Where the heavier nuclei go in HeH₅⁶⁺ as a piece of the face-centred cubic lattice

Sites 1–6 are fixed at (0,0,2), (0,1,1), (1,0,1), (1,1,0), (1,1,2) and (2,2,2), in units of 1.1/√2. Arrangement I has He on 1; II has He on 2; III has He on 4; IV has He on 5; V has He on 6. The other sites hold protons. An electron in ℝ³ has H = −½Δ − Σ Zᵢ/rᵢ in atomic units, Zᵢ being the 6 charges and rᵢ its distances to them. How do I, II, III, IV and V rank by the ground energy E, and by E + U with the nuclear repulsion U?

Bounds are rounded outwards (lower ones down, upper ones up). Differences and the percentage come from the printed bounds.

First, each one's point group, its repulsion, and the upper bound from an atomic orbital exp(−Zᵢrᵢ) on the best site:
I (Cs): U = 12/1.1 + 1/√2.42 + 5/√3.63 + 2/2.2 is in [15.085325, 15.085326]. Site 1 feels the potential 3/1.1 + 1/1.91 + 1/2.2 ≈ 3.71, and gives E ≤ −5.59.
II (C₁): U = 13/1.1 + 1/√2.42 + 5/√3.63 + 1/2.2 is in [15.539871, 15.539872]. Site 2 feels the potential 4/1.1 + 1/1.91 ≈ 4.16, and gives E ≤ −6.01.
III (Cs): U = 11/1.1 + 2/√2.42 + 6/√3.63 + 1/2.2 is in [14.889377, 14.889378]. Site 4 feels the potential 2/1.1 + 1/1.56 + 2/1.91 ≈ 3.51, and gives E ≤ −5.43.
IV (Cs): U = 13/1.1 + 2/√2.42 + 4/√3.63 + 1/2.2 is in [15.657831, 15.657832]. Site 5 feels the potential 4/1.1 + 1/1.56 ≈ 4.28, and gives E ≤ −6.13.
V (Cs): U = 10/1.1 + 1/√2.42 + 7/√3.63 + 2/2.2 is in [14.316871, 14.316872]. Site 6 feels the potential 1/1.1 + 3/1.91 + 1/2.2 ≈ 2.93, and gives E ≤ −4.89.

By Lieb's monotonicity theorem, E can't fall if none of the 15 distances shrinks. No matching of equal nuclei does that for any two of I, II, III, IV and V.

Write E = −k²/2. Relative to −½Δ + k²/2, each k/rᵢ has the eigenvalue 1/n on the nth shell of Sturmians (hydrogen orbitals with exponent k) about its site. Raising these to 1/(N+1) past shell N can only strengthen the attraction, and dropping them only weaken it, so finite matrices enclose E (Birman–Schwinger). The table has these enclosures, and how many of the 10 pairs they order.
N | I | II | III | IV | V | by E | by E+U | time
2 | [−7.13, −4.59] | [−7.23, −4.78] | [−7.02, −4.44] | [−7.21, −4.75] | [−6.85, −4.09] | 0 | 0 | 70 ms
4 | [−6.29, −5.94] | [−6.52, −6.20] | [−6.13, −5.84] | [−6.53, −6.27] | [−5.75, −5.52] | 6 | 3 | 0.1 s
6 | [−6.214, −6.129] | [−6.454, −6.375] | [−6.065, −5.993] | [−6.477, −6.408] | [−5.696, −5.644] | 9 | 9 | 0.3 s
8 | [−6.198, −6.159] | [−6.438, −6.403] | [−6.050, −6.017] | [−6.463, −6.430] | [−5.685, −5.661] | 9 | 10 | 1.6 s

N = 8 leaves open II/IV in E. The ground state is invariant under its point group, and the same shells give a floor ρ under the second invariant level. So an invariant Gaussian trial function with variance σ² has Temple's E ≥ ⟨H⟩ − σ²/(ρ − ⟨H⟩).
II: 678 functions (17 s) give E ≤ ⟨H⟩ ≤ −6.4249773 and σ² ≤ 0.000118; with ρ = −4.41, E(II) ≥ −6.4249773 − 0.000118/2.0149773 ≥ −6.425036.
IV: 441 functions (13 s) give E ≤ ⟨H⟩ ≤ −6.4505430 and σ² ≤ 0.000113; with ρ = −4.58, E(IV) ≥ −6.4505430 − 0.000113/1.870543 ≥ −6.450604.

With the best bounds above, the differences in E are II − IV in [0.02550, 0.02563], I − II in [0.226, 0.267], III − I in [0.109, 0.181] and V − III in [0.332, 0.389]. So IV < II < I < III < V. The widest enclosure is 5.1% of the least difference between IV and V, 0.765543. The differences in E + U are III − V in [0.183, 0.241], I − III in [0.014, 0.087], II − I in [0.188, 0.228] and IV − II in [0.09233, 0.09246]. So V < III < I < II < IV.